A Delsarte–Yudin test of the axes through the tensor product of simplices with 3 and 9 vertices as a ground state of exp(−4r²) on ℝP¹⁵

N = 27 undirected axes in ℝ¹⁶ act as classical particles. Two at an angle θ have the distance r = sin θ. The energy E sums exp(−4r²) over all 351 pairs, and E₀ is its minimum. The candidate is the axes through the tensor products of unit vectors to the vertices of regular simplices of 3 and 9 points.

Bounds are rounded outwards (lower ones down, upper ones up). Unlike other decimals, differences from a bound (also as percentages) use its printed value.

Inner products multiply. Changing a factor contributes −1/2 and −1/8 respectively, in 2 and 8 ways. For axes these inner products are squared.

With t = cos²θ, a pair has f(t) = exp(4t − 4). The zonal polynomials of ℝP¹⁵ are P₁ = (16t − 1)/15, P₂ = (120t² − 36t + 1)/85, P₃ = (704t³ − 440t² + 60t − 1)/323, P₄ = (18304t⁴ − 18304t³ + 5280t² − 440t + 5)/4845, P₅ = (53248t⁵ − 74880t⁴ + 34944t³ − 6240t² + 360t − 3)/7429, … Decimals are calculated from unrounded values, and then rounded.
t | partners n | f | P₁ | P₂ | P₃ | P₄ | P₅
1/256 | 16 | 0.018604 | −1/16 | 83/8192 | −0.0023910 | 0.00069365 | −0.00022707
1/64 | 8 | 0.019497 | −1/20 | 239/43520 | −685/1323008 | −0.00013512 | 0.00016563
1/4 | 2 | 0.049787 | 1/5 | −1/170 | −5/646 | 7/3230 | 5/14858
So E/N = ½ Σ n f = 0.27661. The candidate's structure factors S_k = 1 + Σ n P_k are S₁ = 0, S₂ = 10395/8704, S₃ = 0.94212, S₄ = 1.0144, S₅ = 0.99836, so it's a 1-design. Any configuration's S_k are sums of squares, and for h = Σ c_k P_k,
2E/N = 27c₀ − h(1) + Σ n (f − h) + Σ_(k≥1) c_k S_k.
A bound needs h ≤ f and c₁, c₂, … ≥ 0.

Interpolating f at its own 1/256, 1/256, 1/64, 1/64, 1/4, 1/4 gives Newton coefficients 0.018604, 0.074416, 0.15119, 0.20316, 0.24943, 0.22728, and h = 0.025153 + 0.13918 P₁ + 0.26327 P₂ + 0.25232 P₃ + 0.13323 P₄ + 0.031709 P₅. It proves E₀/N ≥ −0.0829, and misses the candidate by (c₂S₂ + c₃S₃ + c₄S₄ + c₅S₅)/2 ≈ 0.36.

With S₁ = 0 the 26 partners have the mean t = 11/416, so Jensen's inequality suggests a tangent nearby. At t = 1/30, f = 0.020928 and f′ = 0.083712, so the tangent is h = 0.02337 + 0.07848 P₁. The slack f − h = (t − 1/30)² f⁽²⁾(ξ)/2 is nonnegative, like every derivative of f. Hence E₀/N ≥ (27c₀ − h(1))/2 ≈ (27 × 0.02337 − 0.10185)/2, and
0.2645 ≤ E₀/N ≤ 0.2767.

These bounds differ by 0.0122, which is 24% of the 0.0505 saved over random positions. Of the slack, 9.3% comes from t = 1/256, 1.7% from t = 1/64 and 89.0% from t = 1/4. The candidate is not a ground state: numerical descent reaches a verified E/N ≤ 0.2649, which is below the candidate's E/N by 0.0117, or 96% of the gap. So 0.2645 ≤ E₀/N ≤ 0.2649.